Ten quantum particles joined as a tree with six leaves: bounds from springs

Ten distinguishable particles of mass 1, except that number 2 has mass 4, move in the three-dimensional continuum at zero total momentum. They are bonded along 1–2, 1–3, 2–4, 2–6, 2–8, 2–9, 2–10, 4–5, 6–7, and H = Σpᵢ²/2mᵢ + Σ_bonds v(r), with ħ = 1. Bound the ground-state energy E for v = −1/r and v = r⁴.

Bounds are rounded outwards (lower ones down, upper ones up), and the constants in their formulas in the safe direction. Percentages come from the printed numbers.

If the kinetic energy is at least Σap², with each p conjugate to its bond, then E is at least the sum of the lowest levels e(a) of ap² + v. The naive split divides each particle's 1/2m equally among its bonds. Any springs kr²/2 on the bonds give a split that wastes nothing: if their ground state has ⟨r²⟩ = (3/2)D on a bond, then a = kD²/2 and p = Σₗ⟨rₗ·r⟩pₗ/⟨r²⟩ (optimized Hall–Post). In the tables D, a and e are rounded down in turn, and sums count each bond of a row. For k = 1 the normal modes' z = ω² solve (z − 1)²(z² − 3z + 1)²(4z³ − 22z² + 34z − 13) = 0, and are 0.382, 0.382, 0.572, 1, 1, 1.84, 2.62, 2.62, 3.09, so Σω = ΣD ≈ 10.34.
bonds | naive a | D | a
1–2, 2–4, 2–6 | 1/4 + 1/48 = 13/48 | 1.00488 | 0.50489
1–3, 4–5, 6–7 | 1/4 + 1/2 = 3/4 | 1.34706 | 0.90728
2–8, 2–9, 2–10 | 1/48 + 1/2 = 25/48 | 1.09542 | 0.59997

For v = −1/r, scaling gives e(a) = −0.25/a. The best springs obey k ∝ 1/D^(3/2), solved by iteration (0.1 s) and rounded.
bond | naive e | e at k = 1 | tuned k | D | a | e
1–2 (×3) | −0.9231 | −0.4952 | 1 | 1.0498 | 0.5510 | −0.4538
1–3 (×3) | −0.3334 | −0.2756 | 0.29 | 2.3902 | 0.8283 | −0.3019
2–8 (×3) | −0.4800 | −0.4167 | 0.78 | 1.2390 | 0.5986 | −0.4177
Summing over bonds gives E ≥ −5.2095 (naive), −3.5625 (k = 1) and −3.5202 (tuned k). Parabolas α + 0.0658 kr²/2 that touch v lie above it, so envelope theory gives Σα + (3/2)Σω ≤ −4.6915 + 12.1929 × √0.0658, and E ≤ −1.5638. A Gaussian with variances sD has ⟨H⟩ ≤ 3.0483/s − 6.0347/√s, so E ≤ −2.9867 at s = 1.02. Write it as exp(−ρ²/4s). Any function of this hyperradius ρ sees at most −0.45160∇² − 30.476/ρ in 27 dimensions, the operator that reproduces those terms, so E ≤ −3.0423. On a tree, a product of two-body ground states has no cross terms, so E ≤ 6 e(5/8) + 3 e(1) ≤ −3.1500.
Thus −3.5202 ≤ E ≤ −3.1500. Relative to the best upper bound, the three splits fall short by 65%, 13% and 12%, and the envelope misses by 50%. Tuning the springs closes 10% of the gap left at k = 1.

For v = r⁴, scaling gives e(a) ≥ 3.79967 a^(2/3). The best springs obey k ∝ D, solved by iteration (0.1 s) and rounded.
bond | naive e | e at k = 1 | tuned k | D | a | e
1–2 (×3) | 1.590 | 2.4092 | 0.81 | 1.10658 | 0.49593 | 2.3806
1–3 (×3) | 3.136 | 3.5610 | 1 | 1.35518 | 0.91825 | 3.5896
2–8 (×3) | 2.459 | 2.7029 | 0.87 | 1.17484 | 0.60040 | 2.7042
Summing over bonds gives E ≥ 21.555 (naive), 26.0193 (k = 1) and 26.0232 (tuned k). Parabolas α + 4.05 kr²/2 that touch v lie below it, so envelope theory gives Σα + (3/2)Σω ≥ −7.422 + 14.731 × √4.05, and E ≥ 22.223. A Gaussian with variances sD has ⟨H⟩ ≤ 3.6829/s + 199.87 s², so E ≤ 26.352 at s = 0.21. Functions of its hyperradius see at most −0.54562∇² + 0.25527 ρ⁴ in 27 dimensions, so E ≤ 26.292. On a tree, a product of two-body ground states has no cross terms, so E ≤ 6 e(5/8) + 3 e(1) ≤ 28.065, as e(1) ≤ 3.79968.
Thus 26.0232 ≤ E ≤ 26.292. Relative to the best upper bound, the three splits fall short by 18%, 1.0% and 1.0%, and the envelope misses by 15%. Tuning the springs closes 1% of the gap left at k = 1.